Weighted clusters for the spin-1/2 Heisenberg model on the J₁–J₂ honeycomb lattice, J = (1, 1)

Spins 1/2 sit on the infinite J₁–J₂ honeycomb lattice. Its 2D cell has two sites (A1, A2), and A2(−1,0) is A2 shifted by (−1,0) cells. Each cell's nine bonds form two symmetry classes:
class 1, J₁ = 1: A1–A2, A1–A2(−1,0), A1–A2(0,−1) (first neighbours, making a connected net)
class 2, J₂ = 1: A1–A1(1,0), A1–A1(0,1), A1–A1(1,−1), A2–A2(1,0), A2–A2(0,1), A2–A2(1,−1) (second neighbours, making separate nets)
H = Σ J Sᵢ·Sⱼ counts each bond once, with ħ = 1. Bound the ground-state energy per site, e.

Bounds are rounded outwards (lower ones down, upper ones up), and a tiny safety margin can shift even round values. Unless stated otherwise, gaps and percentages come from the printed numbers.

Let c₁, c₂ be the means of ⟨S·S⟩ over each class. Then e = 1.5 c₁ + 3c₂. Adding angular momenta shows 3c₂ ≥ −3/4 on a triangle (A1, A1(1,0), A1(1,−1)) and 2c₁ + c₂ ≥ −3/4 on a triangle (A1, A2, A1(1,0)). Multiplying by 0.75 and 0.75 and summing gives e ≥ −1.1250.

Any state bounds e from above. These repeat a unit along the given cell vectors, perhaps with commuting or disjoint gates on top, so that interval arithmetic can evaluate them on the infinite lattice.
optimized unit | repeated by | e ≤
24 unentangled spins | (3,−3) (1,3) | −0.4062
ten spins with 45 commuting gates exp(−iθSᶻSᶻ), one a bond, in local axes | (2,−3) (1,1) | −0.5544
one 16-site cluster | (3,−2) (1,2) | −0.5328
one 16-site cluster joined by four 4-site gates | (2,−2) (1,3) | −0.5721

For Anderson's cluster bound, spread one cell's total couplings, 3 for c₁ and 6 for c₂, over the matching terms in a cluster, to make an operator W. Averaged over its symmetry copies, ⟨W⟩ = 2e in the ground state, so e ≥ λ/2 for its lowest eigenvalue λ. The weights can be tuned, and other terms added with weights that cancel over equivalent places, since neither changes that average. These are six of 50 clusters tried with tuned weights, each the best trade-off of bound and simplicity in its size range, except II, picked as a weaker contrast:
I, a triangle with two of its 14 neighbours: A1, A2, A1(1,0), A1(0,1), A1(1,−1)
II, a class-2 triangle with three of its 15 neighbours: A1, A1(1,0), A1(1,−1), A2, A2(0,−1), A2(1,−1)
III, A1 with seven of its nine neighbours: A1, A2, A2(−1,0), A2(0,−1), A1(−1,0), A1(0,−1), A1(1,−1), A1(−1,1)
IV, A1 with its nine neighbours: A1, A2, A2(−1,0), A2(0,−1), A1(1,0), A1(−1,0), A1(0,1), A1(0,−1), A1(1,−1), A1(−1,1)
V, a triangle with ten of its 14 neighbours: A1, A2, A1(1,0), A1(0,1), A1(1,−1), A2(0,−1), A2(1,−1), A2(1,0), A2(−1,0), A2(0,1), A2(−1,1), A1(0,−1), A1(2,−1)
VI, a class-1 bond with its twelve neighbours and two further sites: A1, A2, A1(1,0), A1(0,1), A2(−1,0), A2(0,−1), A1(1,1), A2(−1,−1), A1(1,−1), A1(−1,1), A2(1,−1), A2(−1,1), A1(−1,0), A1(0,−1), A2(1,0), A2(0,1)

The table has certified lower bounds on e, with the number of free weights in brackets. The gap is from a row's best bound to the best trial state's energy, relative to that energy's magnitude, 0.5721.
cluster | sites | bonds by class | equal weights | tuned weights | added pair terms | added four-site terms | gap | seconds
I | 5 | 3+5 | −1.1480 | −0.9927 (3) | none free | −0.9277 (4) | 62% | <0.1
II | 6 | 6+6 | −1.1251 | none free | none free | none free | 97% | <0.1
III | 8 | 7+10 | −0.9518 | −0.8258 (8) | −0.8238 (10) | −0.7900 (43) | 38% | 0.2
IV | 10 | 9+15 | −0.9031 | −0.7305 (4) | none free | −0.7194 (17) | 26% | 0.4
V | 13 | 13+21 | −0.8612 | −0.7246 (17) | −0.7124 (34) | not run | 25% | 4
VI | 16 | 19+28 | −0.8617 | −0.7135 (12) | −0.7059 (26) | not run | 23% | 31
On VI, tuned weights close 51% of the gap from −0.8617 and added pair terms 2.6%. The 5 sites of I beat the 6 of II by 0.1974.

Number the sites of VI from 1 to 16. Each row's terms share its weight evenly.
for | terms | equal weight | mean in a ground state of that W | tuned weight
c₁ | 1–2 | 3/19 | 0.135 | 0.597
c₁ | 1–5, 1–6, 2–3, 2–4 | 12/19 | −0.196 | 1.567
c₁ | 3–11, 4–12, 5–10, 6–9 | 12/19 | −0.041 | 0.417
c₁ | 3–15, 4–16, 5–13, 6–14 | 12/19 | 0.001 | 0.403
c₁ | 7–15, 7–16, 8–13, 8–14 | 12/19 | −0.170 | 0.025
c₁ | 9–11, 10–12 | 6/19 | −0.209 | −0.009
c₂ | 1–3, 1–4, 2–5, 2–6 | 6/7 | −0.326 | 1.716
c₂ | 1–9, 1–10, 2–11, 2–12 | 6/7 | 0.035 | 1.398
c₂ | 1–13, 1–14, 2–15, 2–16 | 6/7 | −0.178 | 1.34
c₂ | 3–4, 5–6 | 3/7 | 0.088 | 0.421
c₂ | 3–7, 4–7, 5–8, 6–8 | 6/7 | −0.364 | 0.127
c₂ | 3–9, 4–10, 5–12, 6–11 | 6/7 | −0.289 | 0.393
c₂ | 9–14, 10–13, 11–15, 12–16 | 6/7 | −0.481 | 0.427
c₂ | 13–14, 15–16 | 3/7 | −0.202 | 0.178
Equal weights let c₂ be −0.481 on 9–14 but 0.088 on the equivalent 3–4. Tuning gives these two terms the weights 0.11 and 0.21, and both means become −0.180 in a mixture of the tuned W's lowest states. For total Sᶻ = 0, 1, 2, 3, 4, W's lowest levels are −1.4269, −1.4269, −1.4034, −1.3672, −1.3282, and no other sector goes below the least of them. With these rounded weights, interval Cholesky factorization proves W ≥ −1.4270, so e ≥ −0.7135.

That optimum still tells apart operators that the lattice makes equivalent. Added terms equalize the sets (a), (b) and (c) in turn, each the best of up to four tried, using nine of the 14 further free weights.
set | added terms | mean just before its turn | weight
(a) | S·S on 1–15, 1–16, 2–13, 2–14 | 0.056 | 0.19
(a) | S·S on 3–5, 4–6 | 0.049 | 0.192
(a) | S·S on 3–12, 4–11, 5–9, 6–10 | 0.020 | −0.028
(a) | S·S on 7–11, 7–12, 8–9, 8–10 | −0.041 | −0.144
(a) | S·S on 9–15, 10–16, 11–14, 12–13 | −0.028 | −0.21
(b) | S·S on 1–8, 2–7 | 0.092 | −0.168
(b) | S·S on 1–11, 1–12, 2–9, 2–10 | 0.120 | −0.098
(b) | S·S on 3–6, 4–5 | 0.144 | 0.206
(b) | S·S on 3–16, 4–15, 5–14, 6–13 | 0.129 | 0.06
(c) | S·S on 3–13, 4–14, 5–15, 6–16 | 0.009 | 0.035
(c) | S·S on 7–9, 7–10, 8–11, 8–12 | −0.038 | −0.035
(c) | S·S on 9–10, 11–12 | 0.006 | 0
The 14 earlier weights are now 0.689, 1.673, 0.354, 0.365, −0.026, −0.055, 1.797, 1.469, 1.437, 0.355, 0.056, 0.354, 0.376, 0.156. With this rounding, W ≥ −1.4125, so e ≥ −0.7063, a gain of 0.0072. With unrounded weights, the three steps bring 54%, 40% and 6% of the gain. The table's −0.7059 comes from a separate certificate, with all 26 free weights tuned to seven decimals.

The best lower bound is the table's entry for VI with added pair terms, whose certificate isn't printed. So −0.7059 ≤ e ≤ −0.5721, which is 0.1659 to 0.2997 below the unentangled state's −0.4062. Diagonalizing 20 sites with periods (4,−2) (1,2) gives an uncertified −0.6462.
uncertified mean | optimum of cluster VI | best trial state | difference × coefficient in e
c₁ | −0.1099 | −0.1358 | −0.0389
c₂ | −0.1804 | −0.1228 | 0.1728
The last column adds up to 0.1339, which differs from cluster VI's gap of 0.1338 owing to rounding.

Retuning cluster V, without added terms, at other values of J₂ gives these bounds, beside its uncertified means:
J₂ | e ≥ | c₁ | c₂
0.25 | −0.4568 | −0.34 | 0.07
0.5 | −0.4845 | −0.21 | −0.12
0.75 | −0.5922 | −0.15 | −0.16
1.25 | −0.8681 | −0.09 | −0.20
1.5 | −1.0161 | −0.08 | −0.20
2 | −1.3190 | −0.06 | −0.20
Used as a trial state at another J₂, the original ground state has energy e + (3c₂)(J₂ − 1), which can't be below that row's bound. Since e ≤ −0.5721, J₂ = 2 gives c₂ ≥ (−1.3190 + 0.5721)/3 ≥ −0.249 and J₂ = 0.5 gives c₂ ≤ (−0.4845 + 0.5721)/(−1.5) ≤ −0.058.